Second-order bounds on the O–N midpoint density in the nitronium ion

The nitronium ion, NO₂⁺, is linear, in the order O–N–O along z. It has O–N = 1.12 Å. Ĥ is the Coulomb Hamiltonian of 12 electrons (10 more are frozen) in 10 orbitals: 4σg² 1πu⁴ 3σu² 1πg⁴ of Hartree–Fock (RHF) in cc-pVDZ, and the 4 virtual combinations closest to the STO-3G space. Its rounded integrals define a finite-basis problem, not the continuum one. Energies are in Eh, with totals counted from E(RHF) = −203.699 Eh. The Fock levels are 4σg −1.273 (88% on O), 1πu −1.198 (51% on N), 3σu −1.180 (90% on O), 1πg −0.925 (100% on O), 2πu −0.211 (51% on O), 5σg 0.078 (54% on O) and 4σu 0.822 (53% on O). Percentages are uncertified weights of orbitals on sets of like atoms and, below, of vectors in excitations i → a of the RHF determinant (only the largest are listed).

ψ is the lowest of 1844 ¹Ag states (in D₂h), and A is the O–N midpoint density, the density of all electrons halfway between those nuclei, averaged over the 2 such bonds (in a₀⁻³). Operators are projected on these states. Enclose ⟨A⟩ in ψ with a width quadratic in the error of the trial states φ: configuration interaction with at most a given number of unpaired electrons, the seniority. A sharp floor under the second level may be used. Bounds are rounded outwards. Widths are taken from the printed bounds; other table entries, intermediate steps and diagnostics use unrounded values.

As exceptions, shares of the width and ratios quoted in the text come from the printed numbers. The bound s on the sine of φ's angle to ψ is rounded up.

The one-electron matrix of A has the rounded eigenvalues 0 (×8), 0.0394, 0.0728, and the frozen electrons add 0.4707. Filling the unrounded ones from either end with 6 pairs gives A₋ = 0.47 ≤ A ≤ A₊ = 0.696. The second ¹Ag level (71% 1πu → 2πu), rounded down, is β = 0.302. A verified Cholesky factorization of Ĥ − β plus a rank-one term proves that only ψ lies below it (this step needs the whole matrix, and is not timed below). Let E and a be the means in φ, r = (Ĥ − E)φ, σ = ‖r‖ and f = (A − a)φ. By Temple and Eckart, the sine of φ's angle to ψ is at most s = σ/√(σ² + (β − E)²).

For x ⊥ φ, subtracting [Ĥ, |x⟩⟨φ| − |φ⟩⟨x|] from A leaves ⟨A⟩ unchanged since ψ is an eigenstate (the hypervirial theorem). In φ, the mean becomes a′ = a − 2⟨r, x⟩ and the spread ρ = ‖f − Kx‖, where K is Ĥ − E projected off φ. Splitting ψ along and across φ then puts ⟨A⟩ between a′ ∓ 2sρ + s²(A∓ − a′ ∓ 2σ‖x‖), and solving Kx ≈ f removes the term linear in s.

Seniority 6 has E = −0.1906 and σ = 0.04560, so s = 0.04560/√(0.04560² + 0.4926²) ≈ 0.0922. It has a = 0.62801, ‖f‖ = 0.04741 and ⟨r, f⟩ = 1.45×10⁻⁶. On f, K has mean 1.4761 and root mean square 1.6046, so the best multiple is x = (1.4761/1.6046²) f = 0.573 f, with ρ = 0.04741×√(1 − (1.4761/1.6046)²) ≈ 0.0186. With x minimizing ρ among m vectors f, Kf, …:
m | ms | ρ | ‖x‖ | a′ | 2sρ | lower | upper
0 | – | 0.0474 | 0 | 0.62801 | 0.00874 | 0.617 | 0.638
1 | 21 | 0.0186 | 0.0272 | 0.62800 | 0.00343 | 0.6232 | 0.6321
2 | 41 | 0.00905 | 0.0352 | 0.62801 | 0.00167 | 0.6249 | 0.6303
4 | 71 | 0.00267 | 0.0396 | 0.62801 | 0.000493 | 0.6261 | 0.6292
8 | 110 | 0.000445 | 0.0403 | 0.62801 | 8.20×10⁻⁵ | 0.6265 | 0.6287
16 | 190 | 7.71×10⁻⁶ | 0.0403 | 0.62801 | 1.42×10⁻⁶ | 0.6266 | 0.6287

At m = 8 the bounds are 0.62801 − 8.20×10⁻⁵ − 0.00849×(0.1580 + 0.0037) and 0.62801 + 8.20×10⁻⁵ + 0.00849×(0.0680 + 0.0037). The two terms in ρ are then 7.5% of the width, against 83% at m = 0. The last x is 51% 4σg → 5σg, 31% 3σu → 4σu and 5.2% 3σu 1πg → 2πu 5σg, and its largest contributions to a′ − a are −1.2×10⁻⁵ (4σg 1πu² 3σu → 2πu² 5σg 4σu), 8.3×10⁻⁶ (4σg 3σu 1πg² → 2πu² 5σg 4σu) and 2.4×10⁻⁶ (4σg 1πu 3σu 1πg² → 2πu³ 5σg 4σu).

Diagonalization gives 0.6280, from which these errors are counted. Each row uses the first m within 15% of its best width (before clipping to A's range), and the last column divides its width by 0.00327, the distance from RHF's 0.63127 to the uncertified true 0.62800 (A₋ or A₊ marks a bound no better than that):
φ | dimension | σ | s | error of a | of the last a′ | width at m = 0 | m used | lower | upper | relative width
RHF | 1 | 0.593 | 0.892 | 0.0033 | −6.1×10⁻⁵ | 0.23 | 2 | A₋ | A₊ | 69
seniority 0 | 210 | 0.428 | 0.745 | 0.0031 | 0.00035 | 0.23 | 4 | 0.51 | A₊ | 57
seniority 2 | 434 | 0.426 | 0.740 | 0.0025 | 0.00034 | 0.23 | 4 | 0.51 | A₊ | 57
seniority 4 | 1214 | 0.0884 | 0.178 | 5.1×10⁻⁵ | 2.3×10⁻⁵ | 0.041 | 8 | 0.6226 | 0.6306 | 2.4
seniority 6 | 1774 | 0.0456 | 0.0922 | 7.6×10⁻⁶ | 6.6×10⁻⁶ | 0.021 | 8 | 0.6265 | 0.6287 | 0.67

From seniority 0 to seniority 6, s falls 8.1-fold, the plain width 11-fold and the corrected one 85-fold. The RHF value, 0.63127, is first excluded by seniority 4, and seniority 6 proves that correlation in this space lowers ⟨A⟩ by 0.0025 to 0.0047 a₀⁻³. Of the uncertified shift, −0.00327, changes of occupation (chiefly 1πu −0.065, 3σu −0.023, 1πg −0.139, 2πu +0.205 and 5σg +0.027) supply −0.00100. The other −0.00227 is off-diagonal, A_pq times the density matrix, with its largest terms from 3σu–4σu (2×0.0261×(−0.0255) ≈ −0.0013) and 4σg–5σg (2×0.0197×(−0.0240) ≈ −0.00095).

Changing O–N from 1.12 Å, with new orbitals, seniority 6 gives:
O–N | RHF | range | s | m | ρ | a′ | lower | upper
1.00 Å | 0.853 | [0.672, 0.949] | 0.042 | 8 | 0.00037 | 0.85094 | 0.85059 | 0.85115
1.30 Å | 0.4014 | [0.26, 0.443] | 0.24 | 8 | 0.00051 | 0.395 | 0.387 | 0.399
1.50 Å | 0.2372 | [0.126, 0.264] | 0.42 | 8 | 0.00093 | 0.228 | 0.207 | 0.237
1.80 Å | 0.1049 | [0.0435, 0.1186] | 0.84 | 8 | 0.0021 | 0.094 | 0.049 | A₊

So ⟨A⟩ falls at each step from 1.00 Å to 1.80 Å.